Ground-state bootstrap of a double well coupled to three harmonic modes

On the whole of ℝ⁴, with ħ = 1, H = ½(p_x² + p_y² + p_z² + p_w²) + V and
  V = (x² − 1)² + (y − x²/4)² + 0.5(z − x²/4)² + 0.25(w − x²/2)².
Bound the ground energy E₀ on both sides.

Bounds, including derived ones, are rounded outwards (lower ones down, upper ones up). Widths, growth factors and percentages come from the printed numbers, and keep two significant digits.

Expanded, V = 1.15625x⁴ − 0.5x²y − 0.25x²z − 0.25x²w − 2x² + y² + 0.5z² + 0.25w² + 1. The ground state is invariant under x → −x. The partial derivatives of V are
  V_x = 4.625x³ − xy − 0.5xz − 0.5xw − 4x
  V_y = −0.5x² + 2y
  V_z = −0.25x² + z
  V_w = −0.25x² + 0.5w
Stationarity, ⟨[H, O]⟩ = 0, gives
  O = xp_x: ⟨p_x²⟩ = 4.625⟨x⁴⟩ − ⟨x²y⟩ − 0.5⟨x²z⟩ − 0.5⟨x²w⟩ − 4⟨x²⟩
  O = yp_y: ⟨p_y²⟩ = −0.5⟨x²y⟩ + 2⟨y²⟩
  O = zp_z: ⟨p_z²⟩ = −0.25⟨x²z⟩ + ⟨z²⟩
  O = wp_w: ⟨p_w²⟩ = −0.25⟨x²w⟩ + 0.5⟨w²⟩
  O = p_y: −0.5⟨x²⟩ + 2⟨y⟩ = 0
  O = p_z: −0.25⟨x²⟩ + ⟨z⟩ = 0
So E₀ = ⟨ε⟩, with ε = 3.46875x⁴ − 1.25x²y − 0.625x²z − 0.625x²w − 4x² + 2y² + z² + 0.5w² + 1.

Every state has ⟨O†O⟩ ≥ 0, and the ground state also has ⟨O†[H, O]⟩ ≥ 0, as O cannot lower its energy. For O = ∂_x + W, with a polynomial W, these are ⟨P⟩ ≥ 0 and ⟨N⟩ ≥ 0, where
  P = xV_x + W² − W_x, N = ½V_xx − 2WV_x + 0.5|∇W|², and likewise in the other variables.

From below:
  O = ∂_x + 0.5x: P₁ = 4.625x⁴ − x²y − 0.5x²z − 0.5x²w − 3.75x² − 0.5
  O = ∂_y + 1.3y − 0.3x²: P₂ = 0.09x⁴ − 1.28x²y + 3.69y² − 1.3
  O = ∂_z + 0.9z − 0.2x²: P₃ = 0.04x⁴ − 0.61x²z + 1.81z² − 0.9
  O = ∂_w + 0.7w − 0.3x²: P₄ = 0.09x⁴ − 0.67x²w + 0.99w² − 0.7
  ε − 0.5P₁ − 0.5P₂ − 0.5P₃ − 0.5P₄ = 1.04625x⁴ − 0.11x²y − 0.07x²z − 0.04x²w − 2.125x² + 0.155y² + 0.095z² + 0.005w² + 2.7
This equals 1.46 + vᵀGv, where the positive pivots of G's Gaussian elimination show that it is a sum of squares:
  v = (w, z, y, x², 1), G = [0.005, 0, 0, −0.02, 0; 0, 0.095, 0, −0.035, 0; 0, 0, 0.155, −0.055, 0; −0.02, −0.035, −0.055, 1.04625, −1.0625; 0, 0, 0, −1.0625, 1.24], pivots ≈ 0.0050, 0.095, 0.16, 0.93, 0.031
Hence E₀ ≥ 1.46.

From above:
  O = ∂_x + 2.49x: N₅ = −23.0325x⁴ + 4.98x²y + 2.49x²z + 2.49x²w + 26.8575x² − 0.5y − 0.25z − 0.25w + 1.10005
  O = ∂_y + 1.41y: N₆ = 1.41x²y − 5.64y² + 1.99405
  O = ∂_z + z: N₇ = 0.5x²z − 2z² + 1
  O = ∂_w + 0.707w: N₈ = 0.3535x²w − 0.707w² + 0.4999245
  −ε − 0.151N₅ − 0.356N₆ − 0.502N₇ − 0.711N₈ − 0.038V_y − 0.038V_z − 0.076V_w = 0.0091575x⁴ − 0.00394x²y − 0.00199x²z − 0.0023285x²w − 0.0079825x² + 0.00784y² + 0.004z² + 0.002677w² − 0.0005y − 0.00025z − 0.00025w − 2.7334356695
This equals −2.74 + vᵀGv:
  v = (w, z, y, x², 1), G = [0.002677, 0, 0, −0.00116425, −0.000125; 0, 0.004, 0, −0.000995, −0.000125; 0, 0, 0.00784, −0.00197, −0.00025; −0.00116425, −0.000995, −0.00197, 0.0091575, −0.00399125; −0.000125, −0.000125, −0.00025, −0.00399125, 0.0065643305], pivots ≈ 0.0027, 0.0040, 0.0078, 0.0079, 0.0044
Hence E₀ ≤ 2.74.

Give weight 1 to x and weight 2 to y, z, w and each momentum. Both conditions, for all O up to a total weight, and stationarity, for products of two such O, form a semidefinite program in the moments. Its least and greatest ⟨H⟩ bound E₀, and its duals are checked exactly. The width between the bounds is relative to the zero-point energy, E₀ − min V ≈ 2.47.

constraints | free moments | lower | upper | width | seconds
⟨V⟩ with position moments only | 14 | 0 | none | — | 0.009
weight 2, without ⟨O†[H, O]⟩ ≥ 0 | 8 | 1.68 | none | — | 0.02
weight 2 (10 operators) | 8 | 1.68 | 2.73 | 0.43 | 0.03
weight 3 (18 operators) | 24 | 2.438 | 2.70 | 0.11 | 0.06
weight 4 (54 operators) | 62 | 2.4736075 | 2.473669 | 2.5×10⁻⁵ | 1
weight 5 (90 operators) | 172 | 2.47361205 | 2.47361219 | 5.7×10⁻⁸ | 10

Trial states give E₀ ≤ 2.489 (Hartree product) and E₀ ≤ 2.473640 (20 oscillator states a variable). The bootstrap's upper bound passes the first at weight 4.

With constraints left out at weight 4, each bound's distance from the opposite end of the best interval, [2.47361205, 2.47361219], grows by the factor in brackets:

restriction | lower | upper
momenta appear in no product | 2.429 (×9500) | 2.73 (×4500)
⟨O†[H, O]⟩ ≥ 0 only to weight 3, stationarity kept | 2.4678 (×1200) | 2.65 (×3100)
⟨O†O⟩ only to weight 3 | 2.4725 (×240) | 2.485 (×200)
no O of weight 4 acts on x | 2.440 (×7200) | 2.70 (×4000)
no O of weight 4 acts on y | 2.47344 (×37) | 2.4774 (×67)

The same constraints bound other means. The further columns are uncertified.

mean of | certified at weight 4 | a loose optimum at weight 2, without ⟨O†[H, O]⟩ ≥ 0 | Hartree product state
y | [0.13858, 0.13860] | 0.26 | 0.14
z | [0.13858, 0.13860] | 0.26 | 0.14
w | [0.27717, 0.27720] | 0.53 | 0.27
x² | [0.55435, 0.55439] | 1.06 | 0.54
y² | [0.37786, 0.37787] | 0.42 | 0.37
z² | [0.52301, 0.52302] | 0.57 | 0.52
w² | [0.79508, 0.79510] | 0.99 | 0.78
x²y² | [0.22031, 0.22033] | not fixed | 0.20
zw | [0.04484, 0.04485] | 0.14 | 0.037

The variance of w is at least 0.718, so the dipole sum rule makes its polarizability at least 4 × 0.718² ≥ 2.062. A Gaussian with variances 0.41, 0.35, 0.5 and 0.71, centred at (0, 0.1, 0.1, 0.21), gives E₀ ≤ 2.603, above the best upper bound by 5.2% of the zero-point energy. The harmonic approximation min V + ½Σω, with min V ≈ 0 and ω ≈ 0.68, 0.98, 1.37, 3.07, gives 3.05, which is provably too high.